Quantum free energy of a well with a radial quartic term at T = 1/2

With ħ and Boltzmann's constant 1, H = (p_x² + p_y²)/2 + V on the whole plane, and V = (9/2)y² + (1/2)(x² + y²)². Bound F = −T ln Z, where Z = tr e^(−H/T).

Bounds are rounded outwards (lower ones down, upper ones up), and the gaps between them come from the printed numbers, unless stated otherwise.

Expanded, V = (1/2)x⁴ + x²y² + (1/2)y⁴ + (9/2)y².

Take a Gaussian state centred at 0 with covariances [7/20, 0; 0, 3/20] in position and [5/6, 0; 0, 5/3] in momentum. By Wick, ⟨x⁴⟩ = 147/400, ⟨x²y²⟩ = 21/400, ⟨y⁴⟩ = 27/400 and ⟨y²⟩ = 3/20, so ⟨H⟩ = 5/4 + 147/800 + 21/400 + 27/800 + 27/40 = 439/200. The covariances' product has eigenvalues (n + ½)² = 1/4, 7/24, and those Bose occupations give the entropy S = Σ[(n + 1)ln(n + 1) − n ln n] ≈ 0.1697. Any state has ⟨H⟩ − TS ≥ F (Gibbs–Bogoliubov), so F ≤ 2.1102.

Oscillator states |n,m⟩ of frequencies 5/3 and 10/3 have ⟨H⟩ = (27/100)n² + (9/50)nm + (27/400)m² + (179/150)n + (3809/1200)m + 1711/800, whose lowest values are 2.139, 3.602, 5.380, 5.605, 7.024, 8.149. By Peierls's inequality their Boltzmann factors sum to at most Z, so all those with n, m ≤ 17 together give F ≤ 2.1115.

From below, V = (2/3)x² + (31/6)y² − 2/9 + P with P = (1/2)(x² + y² − 2/3)² ≥ 0. Dropping P lowers every level, and leaves a harmonic well with floor −2/9 and ω² = 4/3, 31/3. The floor plus Σ T ln(2 sinh(ω/2T)), about −0.222222 + 0.525047 + 1.606468, gives F ≥ 1.9092.

Golden–Thompson, tr e^(A+B) ≤ tr e^A e^B, puts F above its classical value: Z ≤ (T/2π) ∫e^(−V/T). The first factor is 0.07958, and interval arithmetic puts the integral at most 1.0271, so F ≥ 1.2521.

Jensen's inequality for paths about their centroid (Feynman–Hibbs) smears V with variance 1/(12T) = 1/6 into (1/2)x⁴ + x²y² + (1/2)y⁴ + (2/3)x² + (31/6)y² + 31/36. The same formula then bounds Z from below, with an integral of at least 0.12205, so F ≤ 2.3172.

Another split, picked for its gap in a larger basis, is V = 3x² + (15/2)y² − 9/2 + P with P = (1/2)(x² + y² − 3)². Now keep P, and let Π project on the harmonic well's states of few quanta. The levels of ΠHΠ bound F from above. Replacing P by the smaller PΠ(ΠPΠ)⁻¹ΠP (Bazley–Fox) bounds it from below, and changes only finitely many harmonic levels, so the rest sum exactly. Gaps are relative to the estimated mean energy above V's minimum, Δ ≈ 2.21.
quanta | states | F ≥ | F ≤ | gap/Δ | time
1 | 3 | 1.948 | 2.252 | 14% | <0.01 s
2 | 6 | 2.089 | 2.107 | 0.81% | <0.01 s
4 | 15 | 2.09522 | 2.09576 | 0.024% | <0.01 s
6 | 28 | 2.095274 | 2.095372 | 0.0044% | <0.01 s
8 | 45 | 2.0952861 | 2.0952909 | 0.00022% | 0.01 s
12 | 91 | 2.0952868 | 2.0952869 | 4.5×10⁻⁶% | 0.02 s
With 15 states the first levels lie in [2.1234, 2.1239], [3.572, 3.574], [5.3713, 5.3720], [5.445, 5.456], [6.967, 6.971], [7.54, 7.82]. With the first split, 45 states would leave an unrounded gap of 0.021% of Δ.

These are the bounds on F over a range of temperatures, with each simple method's parameters chosen anew.
T | harmonic: F ≥ | classical: F ≥ | 91 states | Gaussian: F ≤ | Peierls: F ≤ | Hibbs: F ≤
1 | 1.563 | 1.310 | [1.841, 1.842] | 1.879 | 1.866 | 1.884
1/2 | 1.909 | 1.252 | [2.095, 2.096] | 2.111 | 2.112 | 2.318
1/4 | 1.959 | 0.926 | [2.122, 2.123] | 2.136 | 2.133 | 3.081
1/8 | 1.964 | 0.613 | [2.123, 2.124] | 2.136 | 2.134 | 5.570